A quantum dot of eleven unit cubes in three layers

Layer 1:
A · ·
B · ·
C · ·

Layer 2:
D · ·
E · ·
F G ·

Layer 3:
· · ·
H · ·
I J K

Layers are stacked along z, with x to the right and y up the page. Bound the lowest eigenvalue λ of the continuum −∇² in the union of A to K, with ψ = 0 on its surface. How is the kinetic energy shared between the directions?

Bounds, including the ranges in percent, are rounded outwards (lower ones down, upper ones up). Gaps and those ranges come from the printed bounds.

Enlarging the dot lowers λ, so the enclosing 3×3×3 box gives λ ≥ π²(1/9 + 1/9 + 1/9) ≥ 3.289. The ball of the same volume 11, with a radius just under 1.3797, lies lower too (Faber–Krahn), so λ ≥ π²/1.3797² ≥ 5.184. Along a wall-to-wall chord of length ℓ, the kinetic energy is at least π²/ℓ² per unit probability. Summed over the axis-parallel chords through a point, 1/ℓ² is 1/9 + 1/9 + 1/4 = 17/36 in F and I; 1/9 + 1/9 + 1 = 11/9 in B, C and E; 1/9 + 1/4 + 1 = 49/36 in A, D, H and J; 1/4 + 1/4 + 1 = 3/2 in G; 1/9 + 1 + 1 = 19/9 in K. So λ ≥ 17π²/36 ≥ 4.660.

A plane section, which costs at least its own lowest level (certified separately), can replace two of the chords. Each cube then pays for its section and for the chord normal to it.

normal | sections and their lower bounds | a cheapest cube | λ ≥
x | ABCDEFHI 2.72; GJ 12.33; K 19.73 | I: 2.72 + π²/9 | 3.81
y | CFGIJK 4.48; BEH 10.96; AD 12.33 | C: 4.48 + π²/9 | 5.57
z | DEFG, HIJK 9.35; ABC 10.96 | E: 9.35 + π²/9 | 10.44

The inscribed 1×3×2 box ABCDEF gives λ ≤ 49π²/36 ≤ 13.44. A better trial state mixes the normalized ground states of three boxes, each extended by zero: u₁ on ABCDEF (1×3×2, level 13.44), u₂ on BCEFHI (1×2×3, level 13.44) and u₃ on FGIJ (2×1×2, level 14.81). Where they overlap, (∫uᵢuⱼ, ∫∇uᵢ·∇uⱼ) is (0.656, 7.92) for u₁u₂; (0.0684, 0.0751) for u₁u₃; (0.291, 1.77) for u₂u₃. These are rounded to the safe side, and ψ = 2u₁ + 5u₂ + 4u₃ has ∫ψ² ≥ 70.8544 and ∫|∇ψ|² ≤ 857.1216, so λ ≤ 12.10.

Hersch's method gives each shared face its own number p, and adds p∫ψ² over that face to the energy on one side and −p∫ψ² on the other, which changes nothing in total. Each cube then separates into intervals with these Robin coefficients at their ends (∞ at walls), and λ is at least the lowest cube's level. The table gives each interval's two coefficients and its ground state, with rounded constants and coordinates measured within the cube, and adds up the exact levels, each rounded down.

cube | x ends: ground state | y | z | level ≥
A | (∞, ∞): sin(πx) | (−1.2, ∞): sinh(0.790(1−y)) | (∞, −0.5): sin(1.17z) | 9.86 − 0.63 + 1.35 = 10.58
B | (∞, ∞): sin(πx) | (−0.2, 1.2): sin(0.751(1−y) + 0.56) | (∞, −1): z | 9.86 + 0.56 = 10.42
C | (∞, ∞): sin(πx) | (∞, 0.2): sin(1.69y) | (∞, −1.6): sinh(1.43z) | 9.86 + 2.85 − 2.04 = 10.67
D | (∞, ∞): sin(πx) | (−1.8, ∞): sinh(1.68(1−y)) | (0.5, ∞): sin(1.84(1−z)) | 9.86 − 2.82 + 3.37 = 10.41
E | (∞, ∞): sin(πx) | (−1, 1.8): sinh(0.893(1−y) + 0.54) | (1, 0.6): cos(1.18z − 0.70) | 9.86 − 0.80 + 1.38 = 10.44
F | (∞, 1.7): sin(2.22x) | (∞, 1): sin(2.03y) | (1.6, 0.3): cos(1.18z − 0.93) | 4.94 + 4.11 + 1.39 = 10.44
G | (−1.7, ∞): sinh(1.55(1−x)) | (∞, ∞): sin(πy) | (∞, 0.3): sin(1.74z) | −2.42 + 9.86 + 3.03 = 10.47
H | (∞, ∞): sin(πx) | (−1.1, ∞): sinh(0.553(1−y)) | (−0.6, ∞): sin(1.05(1−z)) | 9.86 − 0.31 + 1.10 = 10.65
I | (∞, 1.2): sin(2.09x) | (∞, 1.1): sin(2.06y) | (−0.3, ∞): sin(1.35(1−z)) | 4.37 + 4.24 + 1.82 = 10.43
J | (−1.2, 3): sinh(1.07(1−x) + 0.37) | (∞, ∞): sin(πy) | (−0.3, ∞): sin(1.35(1−z)) | −1.16 + 9.86 + 1.82 = 10.52
K | (−3, ∞): sinh(2.98(1−x)) | (∞, ∞): sin(πy) | (∞, ∞): sin(πz) | −8.91 + 9.86 + 9.86 = 10.81

Hence λ ≥ 10.41, set by D, which falls short of the planes' 10.44 only by rounding. Subdividing tightens this. Each row below uses the optimal p on its grid for the lower bound, and Rayleigh–Ritz with piecewise triquadratic functions for the upper one. Graded parts grow as 1:3:5 from both ends.

parts per side | numbers p | functions | lower | upper | gap/upper | time
1 | 14 | 29 | 10.48 | 11.52 | 9.0% | 10 ms
2 equal | 188 | 435 | 10.73 | 11.35 | 5.5% | 40 ms
4 equal | 1808 | 4487 | 10.98 | 11.27 | 2.6% | 0.4 s
4 graded | 1808 | 4487 | 11.05 | 11.25 | 1.8% | 0.4 s
6 graded | 6444 | 16379 | 11.135 | 11.236 | 0.90% | 3.3 s

Let T be the ground state's kinetic energy along one axis. Multiplying that term by t is the same as dividing lengths along the axis by √t, and the new level is at most 11.236 + (t − 1)T.

axis | t | lower | upper | hence
x | 0.64 | 8.49 | 8.61 | T ≤ 7.63
x | 1.44 | 13.14 | 13.40 | T ≥ 4.32
y | 0.64 | 9.38 | 9.56 | T ≤ 5.16
y | 1.44 | 12.26 | 12.44 | T ≥ 2.32
z | 0.64 | 10.49 | 10.70 | T ≤ 2.08
z | 1.44 | 11.68 | 11.89 | T ≥ 1.00

With 11.135 ≤ λ ≤ 11.236, T is 38% to 69% of λ along x (the best trial state has 55.1%), 20% to 47% of λ along y (the best trial state has 31.7%) and 8% to 19% of λ along z (the best trial state has 13.2%).